Building the Kantorovich potential of five electrons on 10 sites of a square lattice

A finite lattice model has five electrons, at most one per site. The sites are A (1,0), B (2,0), C (0,1), D (1,1), E (2,1), F (0,2), G (1,2), H (2,2), J (1,3), K (2,3):

    A B
  C D E
  F G H
    J K

The softened Coulomb pair energy 180/(r + 2) is rounded to w = 60, 53, 45, 42, 37, 36, 35 at squared distances r² = 1, 2, 4, 5, 8, 9, 10. The mean occupations are ρ = A 0.3, B 0.2, C 0.4, D 0.9, E 0.7, F 0.4, G 0.9, H 0.7, J 0.3, K 0.2. A plan is a mixture of configurations (lists of occupied sites) with these means, and V is the least mean repulsion of any plan. No quantum state with these occupations has less.

The pair energies are
   B  C  D  E  F  G  H  J  K
A 60 53 60 53 42 45 42 36 35
B    42 53 60 37 42 45 35 36
C       60 45 60 53 42 42 37
D          60 53 60 53 45 42
E             42 53 60 42 45
F                60 45 53 42
G                   60 60 53
H                      53 60
J                         60

Given any potential u on the sites, call a configuration's repulsion minus its sum of u its net energy. If c is the lowest of the 252 net energies, averaging gives V ≥ c + Σ u_i ρ_i. Start from the Hartree potential Σ_{j≠i} w_ij ρ_j, rounded: u = A 229, B 226, C 231, D 229, E 228, F 231, G 229, H 228, J 229, K 226. The lowest are ABCJK, ABFJK, with c = 436 − 229 − 226 − 231 − 229 − 226 = −705, so V ≥ −705 + 1144 = 439.

If every lowest configuration has at most k electrons in a set S, but ρ(S) > k, raising u on S by δ gains δ(ρ(S) − k), until a fuller configuration ties. Each step scans many sets for an S with a large gain. It lists the configurations that are lowest, then one that ties with them soonest and its present net energy.
1. S = DG has ρ = 1.8 but gets none from ABCJK, ABFJK. ABFGK has 1 there, at 452 − 229 − 226 − 231 − 229 − 226 = −689, so δ = 16. Now u = (229, 226, 231, 245, 228, 231, 245, 228, 229, 226), c = −705, V ≥ 467.8.
2. S = ADEGH has ρ = 3.5 but gets at most 2 from ABCJK, ABFGK, ABFJK, BCDJK. AEFGK has 3 there, at 470 − 229 − 228 − 231 − 245 − 226 = −689, so δ = 16. Now u = (245, 226, 231, 261, 244, 231, 261, 244, 229, 226), c = −737, V ≥ 491.8.
3. S = CDEFGH has ρ = 4 but gets at most 3 from ABFGK, AEFGK. AEFGH has 4 there, at 502 − 245 − 244 − 231 − 261 − 244 = −723, so δ = 14. Now u = (245, 226, 245, 275, 258, 245, 275, 258, 229, 226), c = −779, V ≥ 505.8.
4. S = BDEHJ has ρ = 2.8 but gets at most 2 from AEFGH, AEFGK. ADEFH has 3 there, at 510 − 245 − 275 − 258 − 245 − 258 = −771, so δ = 8. Now u = (245, 234, 245, 283, 266, 245, 275, 266, 237, 226), c = −795, V ≥ 512.2.
5. S = DEGHK has ρ = 3.4 but gets at most 3 from ADEFH, AEFGH, BCDHJ, BDFGH, CDEHJ. ADEGH has 4 there, at 546 − 245 − 283 − 266 − 275 − 266 = −789, so δ = 6. Now u = (245, 234, 245, 289, 272, 245, 281, 272, 237, 232), c = −813, V ≥ 514.6.
6. S = GJ has ρ = 1.2 but gets at most 1 from ADEFH, ADEGH, ADEGK, AEFGH, BDFGH, CDEGH, CDEHJ, DEFGH. ADEGJ has 2 there, at 514 − 245 − 289 − 272 − 281 − 237 = −810, so δ = 3. Now u = (245, 234, 245, 289, 272, 245, 284, 272, 240, 232), c = −816, V ≥ 515.2.
7. S = CFGJK has ρ = 2.2 but gets at most 2 from ADEGH, ADEGJ, ADEGK, ADGHJ, AEFGH, BDFGH, CDEGH, CDEHJ, DEFGH. CDEGK has 3 there, at 508 − 245 − 289 − 272 − 284 − 232 = −814, so δ = 2. Now u = (245, 234, 247, 289, 272, 247, 286, 272, 242, 234), c = −820, V ≥ 515.6.

The lowest configurations can now be mixed into ρ, and such a plan attains the bound:
probability | configuration | repulsion | sum of u
0.2 | BDFGH | 53 + 37 + 42 + 45 + 53 + 60 + 53 + 60 + 45 + 60 = 508 | 1328
0.2 | CDEGK | 60 + 45 + 53 + 37 + 60 + 60 + 42 + 53 + 45 + 53 = 508 | 1328
0.1 | ADEGJ | 60 + 53 + 45 + 36 + 60 + 60 + 45 + 53 + 42 + 60 = 514 | 1334
0.1 | ADGHJ | 60 + 45 + 42 + 36 + 60 + 53 + 45 + 60 + 60 + 53 = 514 | 1334
0.1 | AEFGH | 53 + 42 + 45 + 42 + 42 + 53 + 60 + 60 + 45 + 60 = 502 | 1322
0.1 | CDEGH | 60 + 45 + 53 + 42 + 60 + 60 + 53 + 53 + 60 + 60 = 546 | 1366
0.1 | CDEHJ | 60 + 45 + 42 + 42 + 60 + 53 + 45 + 60 + 42 + 53 = 502 | 1322
0.1 | DEFGH | 60 + 53 + 60 + 53 + 42 + 53 + 60 + 60 + 45 + 60 = 546 | 1366
Hence V = 0.2·508 + 0.2·508 + 0.1·514 + 0.1·514 + 0.1·502 + 0.1·546 + 0.1·502 + 0.1·546 = 515.6, which is 56.18 below the mean field, Σ_{i<j} w_ij ρ_i ρ_j = 571.78. Relative to that 56.18, the gap was 136% initially, 42% after step 2, 6.1% after step 4 and 0.71% after step 6.

An error in the potential leaves the bound valid, at this price:
change | a lowest configuration | change in c | change in Σ u_i ρ_i | loss
u_D + 5 | ADEGJ | −5 | 4.5 | 0.5
u_D − 5 | AEFGH | 0 | −4.5 | 4.5
u_E + 5 | ADEGJ | −5 | 3.5 | 1.5
u_E − 5 | ADGHJ | 0 | −3.5 | 3.5
u_C + 5 | CDEGH | −5 | 2 | 3
u_C − 5 | ADEGJ | 0 | −2 | 2
u_A + 5 | ADEGJ | −5 | 1.5 | 3.5
u_A − 5 | BDFGH | 0 | −1.5 | 1.5